Testing a local energy checked on a grid for a three-term power-law potential in three dimensions

(a) A particle in three dimensions has H = −∇² + V with V = 9r⁴ + 4r − 16/r (ħ²/2m = 1). E₀ is its lowest energy. The ground state has no node, so work among radial states. Here ∇²ψ = ψ″ + 2ψ′/r, with weight r². Let C be the least value of Hξ/ξ at r = 1/2, 1, 3/2 and 2, where ξ > 0 has −ξ′/ξ = 7r − 2. Prove or refute the claim E₀ ≥ C.
(b) A particle in three dimensions has H = −∇² + V with V = 9r⁴ + 4r − 16/r (ħ²/2m = 1). E₀ is its lowest energy with angular momentum ℓ = 1. Writing ψ = rYf(r), with Y a spherical harmonic, makes f a radial function in 5 dimensions, with ∇²f = f″ + 4f′/r and weight r⁴. Let C be the least value of Hξ/ξ at r = 1/2, 1, 3/2 and 2, where ξ > 0 stands for f and has −ξ′/ξ = 2r² + 4. Prove or refute the claim E₀ ≥ C.
(c) A particle in three dimensions has H = −∇² + V with V = 9r⁴ + 4r − 16/r (ħ²/2m = 1). E₀ is its lowest energy with angular momentum ℓ = 3. Writing ψ = r³Yf(r), with Y a spherical harmonic, makes f a radial function in 9 dimensions, with ∇²f = f″ + 8f′/r and weight r⁸. Let C be the least value of Hξ/ξ at r = 1/2, 1, 3/2 and 2, where ξ > 0 stands for f and has −ξ′/ξ = 2r² + 3. Prove or refute the claim E₀ ≥ C.

Bounds are rounded outwards (lower ones down, upper ones up), and in the proof C is rounded towards E₀. Gaps and percentages come from the rounded numbers as printed.

(a) The local energy is 9r⁴ + 4r − 16/r + (21 − 4/r) − (49r² − 28r + 4) = 9r⁴ − 49r² + 32r + 17 − 20/r, with the values
  r = 1/2: 9/16 − 49/4 + 16 + 17 − 40 = −299/16
  r = 1: 9 − 49 + 32 + 17 − 20 = −11
  r = 3/2: 729/16 − 441/4 + 48 + 17 − 40/3 = −625/48
  r = 2: 144 − 196 + 64 + 17 − 10 = 19
so C = −299/16 = −18.6875. But at r = 1/4 it is 9/256 − 49/16 + 8 + 17 − 80 = −14855/256, which is lower, so Barta's inequality with ξ does not give C.

The state ψ = e^(−ar) has ⟨rⁿ⁺¹⟩/⟨rⁿ⟩ = (n + 3)/(2a), and kinetic energy a². So ⟨H⟩ = a² + 405/(2a⁴) + 6/a − 16a, which has a minimum near a = 8.06, and a = 8 gives E₀ ≤ 64 + 405/8192 + 3/4 − 128 < −63.2005. That is less than C, so the claim is false.

A valid lower bound. For real W(r), integrating ‖ψ′ + Wψ‖² by parts gives H = A†A + U, with A = d/dr + W and U = V + div W − W², where div W = W′ + 2W/r (it is enough to treat ψ that vanish near r = 0). As A†A ≥ 0, E₀ ≥ inf U, and a number lies under U if the difference can be written with no negative term. With W = br + a, U = 9r⁴ − b²r² + (4 − 2ab)r + 3b − a² + (2a − 16)/r, and inf U is largest near a = 8.00 and b = 0.263. For W = 4r/15 + 8,
  div W = 4/5 + 16/r and W² = 16r²/225 + 64r/15 + 64
  U = 9r⁴ − 16r²/225 − 4r/15 − 316/5
  U + 12649/200 = 9r⁴ − 16r²/225 − 4r/15 + 9/200 = 9(r² − 1/20)² + (64/81)(r − 27/160)² + 157r²/4050 ≥ 0
so E₀ ≥ −12649/200 = −63.245.

So −63.2450 ≤ E₀ ≤ −63.2005, a gap of 0.069% of the kinetic energy (64.9). Numerically (uncertified) E₀ ≈ −63.20599. On the same scale the lower bound misses it by 0.060%, and the upper by 0.0085%. C = −18.6875 lies above the numerical E₀ by 69% of that scale.

(b) The local energy is 9r⁴ + 4r − 16/r + (12r + 16/r) − (4r⁴ + 16r² + 16) = 5r⁴ − 16r² + 16r − 16, with the values
  r = 1/2: 5/16 − 4 + 8 − 16 = −187/16
  r = 1: 5 − 16 + 16 − 16 = −11
  r = 3/2: 405/16 − 36 + 24 − 16 = −43/16
  r = 2: 80 − 64 + 32 − 16 = 32
so C = −187/16 > −11.688. But as r → 0 it tends to −16, which is lower, so Barta's inequality with ξ does not give C.

Take f = (1 + 3r)φ with φ = e^(−6r), so that f′/φ = −18r − 3. Averaging over the normalized φ², ⟨rⁿ⁺¹⟩/⟨rⁿ⟩ = (n + 5)/12, so ⟨1/r⟩ = 3, ⟨r⟩ = 5/12, ⟨r²⟩ = 5/24, ⟨r³⟩ = 35/288, ⟨r⁴⟩ = 35/432, ⟨r⁵⟩ = 35/576 and ⟨r⁶⟩ = 175/3456. Then
  norm = ⟨9r² + 6r + 1⟩ = 15/8 + 5/2 + 1 = 43/8
  kinetic = ⟨324r² + 108r + 9⟩ = 135/2 + 45 + 9 = 243/2
  potential = ⟨81r⁶ + 54r⁵ + 9r⁴ + 36r³ + 24r² − 140r − 96 − 16/r⟩ = 525/128 + 105/32 + 35/48 + 35/8 + 5 − 175/3 − 96 − 48 = −70981/384
and E₀ ≤ (243/2 − 70981/384)/(43/8) = −24325/2064 < −11.785. That is less than C, so the claim is false.

A valid lower bound. For real W(r), integrating ‖f′ + Wf‖² by parts gives H = A†A + U, with A = d/dr + W and U = V + div W − W², where div W = W′ + 4W/r (it is enough to treat f that vanish near r = 0). With W = br² + a, U = (9 − b²)r⁴ − 2abr² + (6b + 4)r − a² + (4a − 16)/r, and inf U is largest near a = 4.15 and b = 1.87. For W = 47r²/25 + 83/20,
  div W = 282r/25 + 83/(5r) and W² = 2209r⁴/625 + 3901r²/250 + 6889/400
  U = 3416r⁴/625 − 3901r²/250 + 382r/25 − 6889/400 + 3/(5r)
  r(U + 481/40) = 3416r⁵/625 − 3901r³/250 + 382r²/25 − 2079r/400 + 3/5 = (r − 3/4)²[(3416/625)r(r − 1/3)² + (22204/1875)(r − 3/10)² + 2881r/28125 + 41/46875] + 83r³/5625 + 21r²/2500 ≥ 0
so E₀ ≥ −481/40 = −12.025.

So −12.025 ≤ E₀ ≤ −11.785, a gap of 1.1% of the kinetic energy (22.5). Numerically (uncertified) E₀ ≈ −11.9082. On the same scale the lower bound misses it by 0.52%, and the upper by 0.55%. C = −11.6875 lies above the numerical E₀ by 0.98% of that scale.

(c) The local energy is 9r⁴ + 4r − 16/r + (20r + 24/r) − (4r⁴ + 12r² + 9) = 5r⁴ − 12r² + 24r − 9 + 8/r, with the values
  r = 1/2: 5/16 − 3 + 12 − 9 + 16 = 261/16
  r = 1: 5 − 12 + 24 − 9 + 8 = 16
  r = 3/2: 405/16 − 27 + 36 − 9 + 16/3 = 1471/48
  r = 2: 80 − 48 + 48 − 9 + 4 = 75
so C = 16. But at r = 2/3 it is 80/81 − 16/3 + 16 − 9 + 12 = 1187/81, which is lower, so Barta's inequality with ξ does not give C.

For real W(r), integrating ‖f′ + Wf‖² by parts gives H = A†A + U, with A = d/dr + W and U = V + div W − W², where div W = W′ + 8W/r (it is enough to treat f that vanish near r = 0). With W = br² + a, U = (9 − b²)r⁴ − 2abr² + (10b + 4)r − a² + (8a − 16)/r, and inf U is largest near a = 2.78 and b = 2.77. For W = 11r²/4 + 14/5,
  div W = 55r/2 + 112/(5r) and W² = 121r⁴/16 + 77r²/5 + 196/25
  U = 23r⁴/16 − 77r²/5 + 63r/2 − 196/25 + 32/(5r)
  r(U − 257/16) = 23r⁵/16 − 77r³/5 + 63r²/2 − 9561r/400 + 32/5 = (r − 6/5)²[(r − 5/6)²(23r/16 + 4367/2340) + (37249/9360)(r − 515/579)²] + 67r³/43200 + 167r²/6000 ≥ 0
so E₀ ≥ 257/16 > 16.062. That exceeds C, so the claim is true here.

Upper bound. The mean energy of any trial state is at least E₀. The state f = e^(−a²r²/2) has ⟨rⁿ⁺²⟩/⟨rⁿ⟩ = (n + 9)/(2a²) and ⟨r⟩ = 128/(35√π·a), and kinetic energy 9a²/2. So ⟨H⟩ = 9a²/2 + 891/(4a⁴) + 512/(35√π·a) − 512a/(35√π), which has a minimum near a = 2.38, and a = 12/5 gives E₀ ≤ 648/25 + 6875/1024 + 128/(21√π) − 6144/(175√π) < 16.265.

So 16.062 ≤ E₀ ≤ 16.265, a gap of 0.80% of the kinetic energy (25.5). Numerically (uncertified) E₀ ≈ 16.2193. On the same scale the lower bound misses it by 0.62%, and the upper by 0.18%. C = 16 lies below the numerical E₀ by 0.86% of that scale.